A wire network of five cells at flux 2/5 per square

1 1 1 1 ·
1 1 1 2 ·
3 3 4 5 5

Equal digits mark the unit squares of one cell, and thin wires follow the cells' outlines. With f = 2/5 flux quanta per square, bound the lowest eigenvalue λ of (−i d/ds − a)², where a is the vector potential along a wire and junctions are Kirchhoff. In a superconductor, λ sets the Little–Parks shift of Tc.

Bounds are rounded outwards (lower ones down, upper ones up). Percentages come from the printed bounds.

From the picture's lower left corner, the junctions are at A(4, 2), B(0, 1), C(2, 1), D(3, 1), E(4, 1), F(2, 0), G(3, 0). A ring of length P whose flux is δ from an integer costs at least (2πδ/P)². Share out each wire's kinetic energy among rings:

cells enclosed | wires | P | flux | level | share | share×level ≥
5 | DE DG EG | 6 | 4/5 | π²/225 | 1/2 | 0.0219
1, 3 | AB AD BF CD CF | 14 | 18/5 | 4π²/1225 | 1/2 | 0.0161
1, 2, 4 | AB AE BC CF DE DG FG | 14 | 18/5 | 4π²/1225 | 1/2 | 0.0161
2, 3, 4, 5 | AD AE BC BF CD EG FG | 14 | 12/5 | 4π²/1225 | 1/2 | 0.0161

No wire's shares may exceed 1 in all, and each wire collects share×level from every ring through it. The phase θ is for later.

wire | cells beside it | ℓ | θ = 2πf∫x dy | share used | cost per probability
AB | 1 | 7 | 16π/5 | 1 | 0.0161 + 0.0161 = 0.0322
AD | 1, 2 | 2 | −12π/5 | 1 | 0.0161 + 0.0161 = 0.0322
AE | 2 | 1 | −16π/5 | 1 | 0.0161 + 0.0161 = 0.0322
BC | 1, 3 | 2 | 0 | 1 | 0.0161 + 0.0161 = 0.0322
BF | 3 | 3 | 0 | 1 | 0.0161 + 0.0161 = 0.0322
CD | 1, 4 | 1 | 0 | 1 | 0.0161 + 0.0161 = 0.0322
CF | 3, 4 | 1 | −8π/5 | 1 | 0.0161 + 0.0161 = 0.0322
DE | 2, 5 | 1 | 0 | 1 | 0.0219 + 0.0161 = 0.0380
DG | 4, 5 | 1 | −12π/5 | 1 | 0.0219 + 0.0161 = 0.0380
EG | 5 | 4 | −4π | 1 | 0.0219 + 0.0161 = 0.0380
FG | 4 | 1 | 0 | 1 | 0.0161 + 0.0161 = 0.0322

The cheapest wire bounds the whole, so λ ≥ 0.0322, set by AB, AD, AE, BC, BF, CD, CF and FG. From above, London's trial state has constant modulus. If its phase winds (3, 0, 1, 0, 1) times around the cells, its loop currents 2πj obey Kirchhoff's equations, with lengths as resistances and winding − flux as the source:

12j₁ − 2j₂ − 2j₃ − j₄ = 3 − 14/5
−2j₁ + 4j₂ − j₅ = −2/5
−2j₁ + 6j₃ − j₄ = 1 − 4/5
−j₁ − j₃ + 4j₄ − j₅ = −2/5
−j₂ − j₄ + 6j₅ = 1 − 4/5

Thus j ≈ (−0.00618, −0.10313, 0.01497, −0.09784, −0.00016), and Σj×(right side) ≈ 0.08211. Times 4π², over the total length 24, this gives λ ≤ 0.1351. The windings (3, 1, 1, 0, 1) give the next-lowest value, 0.2748.

Solving on each wire gives an exact count. The levels below k² number Σ⌊kℓ/π⌋ plus the negative pivots of the Hermitian matrix with diagonal Σ cot kℓ and off-diagonals −Σexp(iθ)/sin kℓ.

Here every kℓ is below π, so only the pivots count.

k | pivots, A to G | count
0.2802 | 4.66, 1.83, 6.61, 8.99, 3.26, 2.64, 0.0020 | 0
0.2803 | 4.65, 1.82, 6.60, 8.99, 3.26, 2.63, −0.021 | 1

The count gives 0.078512 ≤ λ ≤ 0.078569. The rings reach 41% of that upper bound, and London's exceeds it by 72%.

The three methods at this and other fields:

flux f | rings' bound, best shares | λ | London's bound | windings
1/16 | 0.0252 | 0.0441 to 0.0442 | 0.0489 | (1, 0, 0, 0, 0)
1/8 | 0.0280 | 0.0564 to 0.0565 | 0.0699 | (1, 0, 0, 0, 0)
3/16 | 0.0522 | 0.0951 to 0.0952 | 0.167 | (2, 0, 0, 0, 0)
1/4 | 0.0485 | 0.0911 to 0.0912 | 0.168 | (2, 0, 1, 0, 1)
3/8 | 0.0356 | 0.0797 to 0.0798 | 0.129 | (3, 0, 1, 0, 1)
2/5 | 0.0322 | 0.078512 to 0.078569 | 0.136 | (3, 0, 1, 0, 1)
1/2 | 0.0603 | 0.0847 to 0.0848 | 0.230 | (4, 0, 1, 0, 1)